A donor in a parabolic well and a perpendicular magnetic field

The confinement has ω_z = 0.25, and B = 0.5 lies along z. In effective atomic units and without spin, H = ½(p + A)² + 0.03125z² − 1/r, with A = (−0.25y, 0.25x, 0). Enclose E, the lowest level with L_z = m = −1 and even parity under z → −z, in the 3D continuum.

Bounds, including intermediate ones, are rounded outwards (lower ones down, upper ones up), and each ε up to which W ≥ 0 is proved is rounded down. Gaps and percentages come from the printed numbers.

In this sector H = H₀ − 1/r with H₀ = ½p² + 0.03125ρ² + 0.03125z² − 0.25, where ρ² = x² + y². Its transverse frequency is 0.25. Its spectrum in the sector starts at E₀ = 2·0.25 + 0.5·0.25 − 0.25 = 0.375.

Dropping the harmonic terms leaves the Coulomb level n = 2, so E ≥ −1/8 − 0.25. By the diamagnetic inequality, 0.475(p + A)² − 1/r ≥ −0.5/0.95. The rest of H is at least 0.0404, so E ≥ −0.4860. The tangent 0.03125ρ² ≥ 0.1899 − 0.28875/ρ² turns |m| = 1 into 0.65 and n into 1.65, so dropping the well in z, E ≥ −0.2438. Giving 0.26p² to the attraction puts its level n = 2 at −0.125/0.52. Then H₀ − 0.26p² starts at 0.625·√0.48 − 0.25 ≥ 0.1830. Together, E ≥ −0.0574. From above, the trial function r e^(−λr) with nℓ = 2p has ⟨H⟩ = 0.5λ² − 0.5λ − 0.25 + (15/64)/λ², and λ = 0.99 gives E ≤ −0.0158.

To prove E ≥ ε, show that H − ε has no negative eigenvalue. For a share t of the kinetic energy, write H − ε = [t(p² + λ²)/2 − 1/r] + W. The bracket is diagonal in the Sturmians, which are Coulomb functions with the common exponent λ and ⟨1/r⟩ = 1. Its entries are tλn − 1, with n = radial nodes + ℓ + 1, so only the first few are negative. If W ≥ 0, then W ≥ WP(PWP)⁻¹PW for any projector P (Aronszajn), and with P on a few Sturmians that leaves a finite matrix. For one function φ, with w = ⟨s, Wφ⟩ on each Sturmian s, the determinant changes sign, so that one negative eigenvalue is lifted, if ⟨φ, Wφ⟩ + Σw²/(tλn − 1) < 0. Sturmians left out of a table have w = 0.

Take t = 0.4358, λ = 1.1 and ε = −0.0443. Then H₀ − 0.2179p² starts at 0.625·√0.5642 − 0.25 ≥ 0.21945. That is at least ε + tλ²/2 = 0.219359, so W ≥ 0. For the single Sturmian φ with nℓ = 2p,
  Wφ = [1.24124/r − 0.8107 + 0.03125ρ² + 0.03125z²]φ.
The table has each operator's element between s and φ at λ = 1. By scaling, w is their sum with the weights −0.8107/1.1 = −0.737, 0.03125/1.1³ ≈ 0.0234786 and 0.03125/1.1³ ≈ 0.0234786, plus 1.24124 for s = φ.
s (nℓ) | overlap | ρ² | z² | w | tλn − 1 | w²/(tλn − 1)
2p | 2 | 12 | 3 | 0.11942 | −0.04124 | −0.34581
3p | −1 | −18 | −9/2 | 0.20873 | 0.43814 | 0.099439
4p | 0 | 18√10/5 | 9√10/10 | 0.33411 | 0.91752 | 0.12166
4f | 0 | −8√15/5 | 8√15/5 | 0 | 0.91752 | 0
5p | 0 | −6√5/5 | −3√5/10 | −0.078750 | 1.3969 | 0.0044395
5f | 0 | 2√30/5 | −2√30/5 | 0 | 1.3969 | 0
The last column and ⟨φ, Wφ⟩ = 0.11942 add up to −8.5e-4 < 0. That lifts the bracket's only negative entry, so E ≥ −0.0443.

A mixture φ = Σ c·s does better, at t = 0.39, λ = 1.2 and ε = −0.044. Then H₀ − 0.195p² starts at 0.625·√0.61 − 0.25 ≥ 0.23814. That covers ε + tλ²/2 = 0.2368. With ⟨X⟩ for ⟨s, Xφ⟩ at λ = 1.2,
  w = ⟨s, Wφ⟩ = 0.732·n·c − 0.926⟨1⟩ + 0.03125⟨ρ²⟩ + 0.03125⟨z²⟩.
s (nℓ) | c | ⟨1⟩ | ⟨ρ²⟩ | ⟨z²⟩ | w | tλn − 1 | w²/(tλn − 1)
2p | 20 | 35.833 | 163.55 | 40.888 | 2.487 | −0.064 | −96.64
3p | −3 | −22.849 | −258.73 | −64.682 | 4.464 | 0.404 | 49.32
4p | −1 | 0.61951 | 161.14 | 40.285 | 2.793 | 0.872 | 8.946
5p | 0 | 1.768 | −13.30 | −3.325 | −2.157 | 1.34 | 3.472
6p | 0 | 0 | −26.65 | −6.663 | −1.041 | 1.808 | 0.5994
7p | 0 | 0 | 8.217 | 2.054 | 0.3210 | 2.276 | 0.045
Here Σ cw = 33.56 and the last column sums to −34.26. Their total is negative, so E ≥ −0.044.

Now P takes all Sturmians with n ≤ N. The upper bound is Rayleigh–Ritz's in the same shells, with its own λ, and both are checked in interval arithmetic.
N | functions | λ | t | lower | upper | gap/binding | seconds, given λ
2 | 1 | 1.1 | 0.4358 | −0.0443 | −0.015 | 0.070 | 0.03
3 | 2 | 1.5 | 0.2861 | −0.04398 | −0.0374 | 0.016 | 0.03
4 | 4 | 1.8 | 0.2145 | −0.04373 | −0.0419 | 0.0044 | 0.03
6 | 9 | 1.5 | 0.2858 | −0.043349 | −0.04322 | 3.1e-4 | 0.04
8 | 16 | 1.5 | 0.2858 | −0.04333652 | −0.0433305 | 1.4e-5 | 0.05
11 | 30 | 1.5 | 0.2858 | −0.04333626 | −0.04333611 | 3.6e-7 | 0.06
The binding energy obeys 0.41833611 ≤ E₀ − E ≤ 0.41833626, and relative gaps use its lower end. The earlier lower bounds fall short of the best upper one by 79% (free atom), 106% (diamagnetic inequality), 48% (tangent), 3.4% (shared kinetic energy), 0.23% (one-function projection) and 0.16% (mixture). For a host like InP (mass 0.08, permittivity 12.5) the energy unit is 13.9 meV, so this level lies about 5.81 meV below E₀ at 4.81 T.

Perturbation theory from −1/8 adds 0.6875 at first order, and −10.3125 (ℓ = 1) at second order. Its total, −9.75, is below the best lower bound by 2320% of the binding energy.

The best Ritz function has ℓ = 1 alone (uncertified). Without the higher angular momenta, N = 8 gives −0.04333652 ≤ E ≤ −0.0433305.

At N = 8 and λ = 1.5, a small t leaves more Sturmians with tλn < 1, and a large t makes W ≥ 0 fail sooner:
t | 1/(tλ) | W ≥ 0 is proved up to ε = | lower
0.03 | 22.2 | 0.3318 | none found
0.07 | 9.52 | 0.2739 | none found
0.2 | 3.33 | 0.0840 | −0.043435
0.2858 | 2.33 | −0.043336 | −0.04333652
0.57 | 1.17 | −0.4815 | −0.482

The best Ritz function's moments (uncertified), with the first trial's in brackets, are ⟨1/r⟩ ≈ 0.468 (0.495), ⟨ρ²⟩ ≈ 5.64 (6.12) and ⟨z²⟩ ≈ 1.41 (1.53).

Other levels, bounded the same way:
sector | level | lower | upper | level − E ≥ | ≤
m = 0, even in z | 1 | −0.42271 | −0.42270 | −0.37938 | −0.37936
m = 0, odd in z | 1 | 0.20666 | 0.20667 | 0.24999 | 0.25001
m = −1, odd in z | 1 | 0.30734 | 0.30735 | 0.35067 | 0.35069

The sector's lowest level of H + gρ² is concave in g, and its slope is the mean ⟨ρ²⟩. So the chords between lower bounds at ±g and E ≤ −0.04333611 enclose that mean.
g | lower at g | lower at −g | mean ≥ | ≤
0.009 | 0.00494867 | −0.09725642 | 5.36 | 6.00
0.0009 | −0.03828834 | −0.04844049 | 5.608 | 5.672
0.00009 | −0.04282947 | −0.04384467 | 5.629 | 5.651
The magnetic moment is −dE/dB = 0.5 − 0.125⟨ρ²⟩, so it lies between −0.2064 and −0.2036.